Ground-state phase diagram of the Ising model on the square-hexagon-dodecagon lattice

The infinite square-hexagon-dodecagon lattice has sites (1,−4), (3,−4), (4,−3), (4,−1), (−4,1), (3,1), (4,2), (−4,3), (1,3), (−3,4), (−1,4), (2,4), repeated with periods (5,5) and (−5,10), with metric R² = x² + xy + y². Each site has a spin σ = ±1, and H = Σ J σᵢσⱼ, counting each pair once, with couplings labelled by symmetry class.

class | R² | example | pairs per site
1 | 3 | (3,1) to (4,2) | 1/2
1′ | 3 | (4,−1) to (3,1) | 1/2
2 | 4 | (3,1) to (1,3) | 1/2
3 | 7 | (4,2) to (1,3) | 1/2

Bound the ground-state energy per site, E₀, for all real J₁, J₁′, J₂ and J₃.

With spatial averages C = ⟨σᵢσⱼ⟩, the energy per site is E = (1/2)J₁C₁ + (1/2)J₁′C₁′ + (1/2)J₂C₂ + (1/2)J₃C₃. An inequality that holds in every state of a small cluster can be averaged over all the cluster's symmetry images. That makes it a linear constraint on these moments in any configuration, periodic or not. Below, a, b, c, … are the values on a cluster's sites, in order, and brackets give the classes of their pairs.

On the right triangle a (3,1), b (4,2), c (1,3) [ab in class 1; ac in 2; bc in 3], ⟨(b+c−a)²⟩ = 3 − 2C₁ − 2C₂ + 2C₃ ≥ 1, as the sum is odd, so L₁ = 1 − C₁ − C₂ + C₃ ≥ 0.
On the sites of L₁, (a−b+c)² ≥ 1 gives L₂ = 1 − C₁ + C₂ − C₃ ≥ 0.
On the sites of L₁, (a+b−c)² ≥ 1 gives L₃ = 1 + C₁ − C₂ − C₃ ≥ 0.
On the sites of L₁, (a+b+c)² ≥ 1 gives L₄ = 1 + C₁ + C₂ + C₃ ≥ 0.
On the regular hexagon a (3,1), b (4,2), c (6,1), d (7,−1), e (6,−2), f (4,−1) [ab, cd, ef in 1; bc, de, fa in 1′], one of a = b, b ≠ c, c = d, d ≠ e, e = f, f ≠ a must fail. Their failure rates obey 3(1 − C₁)/2 + 3(1 + C₁′)/2 ≥ 1, or L₅ = 4 − 3C₁ + 3C₁′ ≥ 0.
On the regular hexagon a (3,1), b (4,−1), c (6,−2), d (7,−1), e (6,1), f (4,2) [bc, de, fa in 1; ab, cd, ef in 1′], one of a = b, b ≠ c, c = d, d ≠ e, e = f, f ≠ a must fail. Their failure rates obey 3(1 − C₁′)/2 + 3(1 + C₁)/2 ≥ 1, or L₆ = 4 + 3C₁ − 3C₁′ ≥ 0.

These, with the obvious 1 + C₁′ ≥ 0 and 1 − C₁′ ≥ 0, enclose a polytope with 16 vertices. As E is linear, its least value at a vertex bounds E₀ from below.

vertex | k with Lₖ = 0 | C₁ | C₁′ | C₂ | C₃ | E
I | 1, 2, 3 | 1 | 1 | 1 | 1 | (J₁ + J₁′ + J₂ + J₃)/2
II | 1, 2, 4 | 1 | 1 | −1 | −1 | (J₁ + J₁′ − J₂ − J₃)/2
III | 1, 2, 3, 5 | 1 | −1/3 | 1 | 1 | (3J₁ − J₁′ + 3J₂ + 3J₃)/6
IV | 1, 2, 4, 5 | 1 | −1/3 | −1 | −1 | (3J₁ − J₁′ − 3J₂ − 3J₃)/6
V | 2, 3, 5 | 1/3 | −1 | 1/3 | 1 | (J₁ − 3J₁′ + J₂ + 3J₃)/6
VI | 1, 4, 5 | 1/3 | −1 | −1/3 | −1 | (J₁ − 3J₁′ − J₂ − 3J₃)/6
VII | 1, 4, 6 | −1/3 | 1 | 1/3 | −1 | (3J₁′ + J₂ − J₁ − 3J₃)/6
VIII | 2, 3, 6 | −1/3 | 1 | −1/3 | 1 | (3J₁′ + 3J₃ − J₁ − J₂)/6
IX | 1, 3, 4, 6 | −1 | 1/3 | 1 | −1 | (J₁′ + 3J₂ − 3J₁ − 3J₃)/6
X | 2, 3, 4, 6 | −1 | 1/3 | −1 | 1 | (J₁′ + 3J₃ − 3J₁ − 3J₂)/6
XI | 1, 3, 4 | −1 | −1 | 1 | −1 | (J₂ − J₁ − J₁′ − J₃)/2
XII | 2, 3, 4 | −1 | −1 | −1 | 1 | (J₃ − J₁ − J₁′ − J₂)/2
XIII | 1, 3, 5 | 1/3 | −1 | 1 | 1/3 | (J₁ − 3J₁′ + 3J₂ + J₃)/6
XIV | 2, 4, 5 | 1/3 | −1 | −1 | −1/3 | (J₁ − 3J₁′ − 3J₂ − J₃)/6
XV | 1, 3, 6 | −1/3 | 1 | 1 | −1/3 | (3J₁′ + 3J₂ − J₁ − J₃)/6
XVI | 2, 4, 6 | −1/3 | 1 | −1 | 1/3 | (3J₁′ + J₃ − J₁ − 3J₂)/6

Periodic structures realize these:
I: σ = +1 everywhere.
II: σ = −1 only where x − y ≡ 1 mod 3 (12-site cell).
III: σ = −1 only where x − y ≡ 2, 13 mod 15 (12-site cell).
IV: σ = −1 only where 2x + y ≡ 5, 8, 13 mod 15 (12-site cell).
V: σ = −1 only at (3,1), (8,1), (4,2), (1,3), (−3,4), (2,4), with periods (5,5), (−5,10) (12-site cell).
VI: σ = −1 only at (3,1), (8,1), (4,2), (−1,4), (1,6), (1,8), with periods (5,5), (−5,10) (12-site cell).
VII: σ = −1 only where x − y ≡ 2, 5, 7 mod 15 (12-site cell).
VIII: σ = +1 only where x − y ≡ 7, 8 mod 15 (12-site cell).
IX: σ = −1 only at (4,−3), (4,−1), (3,1), (6,1), (8,1), (1,3), with periods (5,5), (−5,10) (12-site cell).
X: σ = −1 only at (4,−1), (3,1), (6,1), (−1,4), (2,4), (1,6), with periods (5,5), (−5,10) (12-site cell).
XI: σ = −1 only where x ≡ 2, 4 mod 5 (12-site cell).
XII: σ = −1 only where 4x − y ≡ 4, 7, 8, 11 mod 15 (12-site cell).
XIII: σ = −1 only at (2,−11), (2,−6), (4,−6), (3,1), (6,1), (8,1), (−11,2), (−6,2), (1,3), (−6,4), (1,6), (1,8), with periods (5,5), (15,−15) (24-site cell).
XIV: σ = −1 only at (2,−11), (1,−7), (4,−6), (4,−1), (−12,1), (8,1), (−6,2), (4,2), (1,3), (−3,4), (1,6), (1,11), with periods (5,5), (15,−15) (24-site cell).
XV: σ = −1 only where x − y ≡ 2, 5, 7, 23, 25, 28 mod 30 (24-site cell).
XVI: σ = −1 only where x − y ≡ 2, 5, 10, 13, 22, 23 mod 30 (24-site cell).

As all 16 are realized, the bound is always exact. A realized vertex is a ground state wherever no adjacent vertex (in brackets) is lower, for example:
XIV: J₁ + J₁′ ≥ J₃ (IV), J₂ + J₃ ≥ 0 (V), J₂ ≥ J₃ (VI), J₃ ≥ J₁ (XII).
XV: J₁ + J₃ ≥ 0 (I), J₂ + J₃ ≤ 0 (VII), J₃ ≥ J₂ (VIII), J₁ + J₁′ + J₃ ≤ 0 (IX).
XVI: J₁ ≥ J₃ (II), J₂ ≥ J₃ (VII), J₂ + J₃ ≥ 0 (VIII), J₃ ≥ J₁ + J₁′ (X).

The last table starts from the box in which each moment has its own range, and admits the Lₖ by cluster size. It counts the region's vertices and those that a structure realizes. The searches whose results were kept took 0.2 s.

inequalities | vertices | realized | relative volume
none | 16 | 4 | 3.20
up to 3 sites | 8 | 4 | 1.07
up to 6 sites | 16 | 16 | 1.00